Finite-size gap criteria for a qutrit chain with a matrix-product ground state

On an infinite chain with the states |0⟩, |1⟩, |2⟩, Ω has amplitudes ⋯A(s₁)A(s₂)⋯, where
A(0) = [[2,−1], [−2,−1]]
A(1) = [[2,−1], [1,−1]]
A(2) = [[2,2], [1,−1]]
In H = Σhᵢ, each h projects 2 adjacent sites on the kernel of their density matrix in Ω. Bound the bulk gap Δ.

All bounds are rounded outwards (lower ones down, upper ones up). The percentage width comes from the printed bounds, as does the factor after “at least”, which is rounded down.

The entries of A(s₁)A(s₂) give the 2-site states that occur in Ω:
(1,1): 6|00⟩ + 3|01⟩ + 3|02⟩ + 6|10⟩ + 3|11⟩ + 3|12⟩ + 6|21⟩ + 6|22⟩
(1,2): −|00⟩ − |01⟩ + 5|02⟩ − |10⟩ − |11⟩ + 5|12⟩ − 4|20⟩ − 4|21⟩ + 2|22⟩
(2,1): −2|00⟩ − 5|01⟩ − 5|02⟩ + 4|10⟩ + |11⟩ + |12⟩ + 4|20⟩ + |21⟩ + |22⟩
(2,2): 3|00⟩ + 3|01⟩ − 3|02⟩ + 3|12⟩ + 3|22⟩
They span 4 of 9 dimensions. Products of length 2 span all 2×2 matrices and 3 sites have exactly 4 zero-energy states. So on any longer stretch those differ only by their end indices, and Ω is the infinite chain's only one. The range of h is the orthogonal complement, spanned by these orthogonal vectors (squared norms in brackets):
φ₁ = |00⟩ − |01⟩ − |10⟩ + |11⟩ (4)
φ₂ = |00⟩ + |10⟩ − |21⟩ − |22⟩ (4)
φ₃ = |00⟩ − 2|01⟩ − 2|02⟩ + |10⟩ − 2|11⟩ − 2|12⟩ − 5|20⟩ + |21⟩ + |22⟩ (45)
φ₄ = |00⟩ − |01⟩ − |10⟩ − 3|11⟩ + 4|12⟩ + 4|21⟩ − 4|22⟩ (60)
φ₅ = 3|00⟩ − 2|01⟩ + 2|02⟩ − |10⟩ − 6|11⟩ − 2|12⟩ + 4|20⟩ − |21⟩ + 3|22⟩ (84)

H² is H plus anticommutators, and only those of overlapping terms can be negative. Projectors obey {h₁,h₂} ≥ −c(h₁ + h₂), where c² is the largest eigenvalue x < 1 of h₁h₂. Its distinct blocks with such an x above 0:
On the 27 states connected to |000⟩ h₁ and h₂ have ranks 15 and 15; (25x − 1)(25x − 4)(x − 1)⁷(3062500x³ − 1015625x² + 53500x − 144)(60025x³ − 27440x² + 3136x − 9) = 0; x = 0.267
So c ≤ 0.517: H² ≥ (1 − 2c)H has coefficient −0.034 and fails.

Finite-size criteria. Let εₘ be the least nonzero level of m consecutive terms. Here ε₅ ≥ 0.1841, so for weights wⱼ the translates of (Σwⱼhⱼ)² sum to at least ε₅(Σwⱼ)²H/5, by Cauchy–Schwarz. That sum counts the products of terms n apart with weight qₙ = Σwⱼwⱼ₊ₙ. Compared with q₁H², it lacks only products of commuting terms, which are ≥ 0, and h² = h bounds its excess.
Knabe's flat weights: w = (1, 1, 1, 1, 1), q = (5, 4, 3, 2, 1), so 4H² + H ≥ (5²/5)·0.1841H, which is empty unless ε₅ > 1/5.
Gosset and Mozgunov's j(m + 1 − j): w = (5, 8, 9, 8, 5), q = (259, 224, 154, 80, 25), so 224H² + 35H ≥ (35²/5)·0.1841H, and Δ ≥ 0.0451.

The transfer map E(X) = ΣA(s)XA(s)ᵀ is [[12,6], [6,3]] on X₁₁,X₂₂ and [[−6,3], [3,−6]] on X₁₂,X₂₁. From (x + 9)(x + 3)x(x − 15) = 0 its top eigenvalue is λ = 15, with left eigenvector L = diag(2, 1) and right R = diag(2, 1). The next in modulus is −9, so the correlation length is 1.96.

Upper bound. Superpose, with phases zˣ = e^(ikx), the states in which site x has B in place of A, where B(0) = 2e₁₁ + e₂₂, B(1) = 0, B(2) = −2e₁₁ − e₂₂ in matrix units eᵢⱼ. A term of H feels only the copies with B under it, and each φ contributes:
φ | N = ⟨φ|BA + zAB⟩ | tr(N†LNR)/‖φ‖²
φ₁ | (−3−6z)e₂₁ | 45/2 + 18 cos k
φ₂ | (12+12z)e₁₁ + (−3−3z)e₂₂ | 585/2 + (585/2) cos k
φ₃ | (−18−18z)e₁₂ + (−18−18z)e₂₁ | 288/5 + (288/5) cos k
φ₄ | (24+12z)e₁₂ + (−3−6z)e₂₁ | 51/2 + (102/5) cos k
φ₅ | (−12+12z)e₁₁ + (3−3z)e₂₂ | 195/14 − (195/14) cos k
The sum 14421/35 + (2622/7) cos k, over λ²tr(LR) = 1125, is the energy per site: 437/13125 at k = π. Copies 0,1,2,3 sites apart overlap by 34/75, 8/125, 1/625, −28/3125, and the Fourier sum of all overlaps is the squared norm per site, 23/60. So Δ ≤ 76/875. The single mode Σₓe^(ikx)(Oₓ − ⟨O⟩)Ω with O = |0⟩⟨2| and k = π gives 0.354. Optimizing B on 1, 2, 3, 4, 5 sites (8, 24, 72, 216, 648 parameters, 3 s) gives Δ ≤ 0.08679, 0.08639, 0.08637, 0.08637, 0.08637 at k = π.

The lower bounds from each length follow, except Knabe's, which is never positive. A semidefinite program also finds a γ for which H² − γH splits into positive m-term pieces and positive distant products, so Δ ≥ γ.
m | largest matrix | εₘ ≥ | Gosset–Mozgunov | unknowns in the program | γ | seconds
2 | 27 | 0.4834 | none | 15 | 0.0611 | 0.02
3 | 81 | 0.3102 | 0.0141 | 276 | 0.0840 | 0.1
4 | 243 | 0.2285 | 0.0339 | 3003 | 0.08582 | 10
5 | 729 | 0.1841 | 0.0451 | – | not run | 0.6

So 0.08582 ≤ Δ ≤ 0.08637, a width of 0.64% of the upper bound. The level ε₅ exceeds Δ by a factor of at least 2.1.

Multiplying A(2) by t and rebuilding h gives these brackets, from γ on 3 terms and B on 4 sites:
t | correlation length | Δ
1/3 | 1.57 | 0.144 to 0.150
1/2 | 1.64 | 0.129 to 0.133
1 | 1.96 | 0.0840 to 0.0864
2 | 2.30 | 0.0491 to 0.0503
3 | 2.25 | 0.0417 to 0.0425